Diamagnetism and the Landau bound combined

(a) A particle in the plane has H = Π² + V, where Π = p − A and ħ = 2m = 1. The field curl A is B = r²/2 + 1, and V = r²/2. Enclose its lowest energy E₀ over all angular momenta.
(b) As in (a), with B = 4r² + 1.

Bounds are rounded outwards (lower ones down, upper ones up). Gaps and percentages come from the rounded numbers as printed.

(a) As [Π₁, Π₂] = iB, Π² − B is a square. By the diamagnetic inequality also Π² ≥ div W − W² for any radial field W, with div W = W′ + W/r. Mixing them in shares θ and 1 − θ gives H ≥ U = V + θB + (1 − θ)(div W − W²).

θ = 1 has U = r² + 1, and so E₀ ≥ 1.

θ = 0 with W = 7r/10 has
  U = r²/2 + (7/5 − 49r²/100) = r²/100 + 7/5
  U − 7/5 = r²/100 ≥ 0
so E₀ ≥ 7/5 = 1.4.

θ = 1/2 with W = 6r/5 has
  U = r²/2 + (1/2)(r²/2 + 1) + (1/2)(12/5 − 36r²/25) = 3r²/100 + 17/10
  U − 17/10 = 3r²/100 ≥ 0
so E₀ ≥ 17/10 = 1.7.

Upper bound. Take A azimuthal, of size r³/8 + r/2. Radial states see the potential r⁶/64 + r⁴/8 + 3r²/4. The state ψ = e^(−ar²/2) has ⟨rⁿ⁺²⟩/⟨rⁿ⟩ = (n + 2)/(2a), and kinetic energy a. So ⟨H⟩ = a + 3/(32a³) + 1/(4a²) + 3/(4a), which has a minimum near a = 1.17, and a = 5/4 gives E₀ ≤ 5/4 + 6/125 + 4/25 + 3/5 = 1029/500 = 2.058.

So 1.700 ≤ E₀ ≤ 2.058, a gap of 22% of ⟨Π²⟩ (1.61). Numerically (uncertified) E₀ ≈ 2.0422. On the same scale the lower bounds 1.000, 1.400 and 1.700 miss it by 65%, 40% and 21%, and the upper by 0.98%.

(b) θ = 1 has U = 9r²/2 + 1, and so E₀ ≥ 1.

θ = 0 with W = 2r/3 has
  U = r²/2 + (4/3 − 4r²/9) = r²/18 + 4/3
  U − 4/3 = r²/18 ≥ 0
so E₀ ≥ 4/3 > 1.333.

θ = 1/2 with W = 11r/5 has
  U = r²/2 + (1/2)(4r² + 1) + (1/2)(22/5 − 121r²/25) = 2r²/25 + 27/10
  U − 27/10 = 2r²/25 ≥ 0
so E₀ ≥ 27/10 = 2.7.

Upper bound. Take A azimuthal, of size r³ + r/2. Radial states see the potential r⁶ + r⁴ + 3r²/4. Take ψ = (1 + r²)φ with φ = e^(−5r²/3), so that ψ′/φ = −10r³/3 − 4r/3. Averaging over the normalized φ², ⟨rⁿ⁺²⟩/⟨rⁿ⟩ = 3(n + 2)/20, so ⟨r²⟩ = 3/10, ⟨r⁴⟩ = 9/50, ⟨r⁶⟩ = 81/500, ⟨r⁸⟩ = 243/1250 and ⟨r¹⁰⟩ = 729/2500. Then
  norm = ⟨r⁴ + 2r² + 1⟩ = 9/50 + 3/5 + 1 = 89/50
  kinetic = ⟨100r⁶/9 + 80r⁴/9 + 16r²/9⟩ = 9/5 + 8/5 + 8/15 = 59/15
  potential = ⟨r¹⁰ + 3r⁸ + 15r⁶/4 + 5r⁴/2 + 3r²/4⟩ = 729/2500 + 729/1250 + 243/400 + 9/20 + 9/40 = 21573/10000
and E₀ ≤ (59/15 + 21573/10000)/(89/50) < 3.422.

So 2.700 ≤ E₀ ≤ 3.422, a gap of 23% of ⟨Π²⟩ (3.18). Numerically (uncertified) E₀ ≈ 3.4028. On the same scale the lower bounds 1.000, 1.333 and 2.700 miss it by 76%, 65% and 22%, and the upper by 0.60%.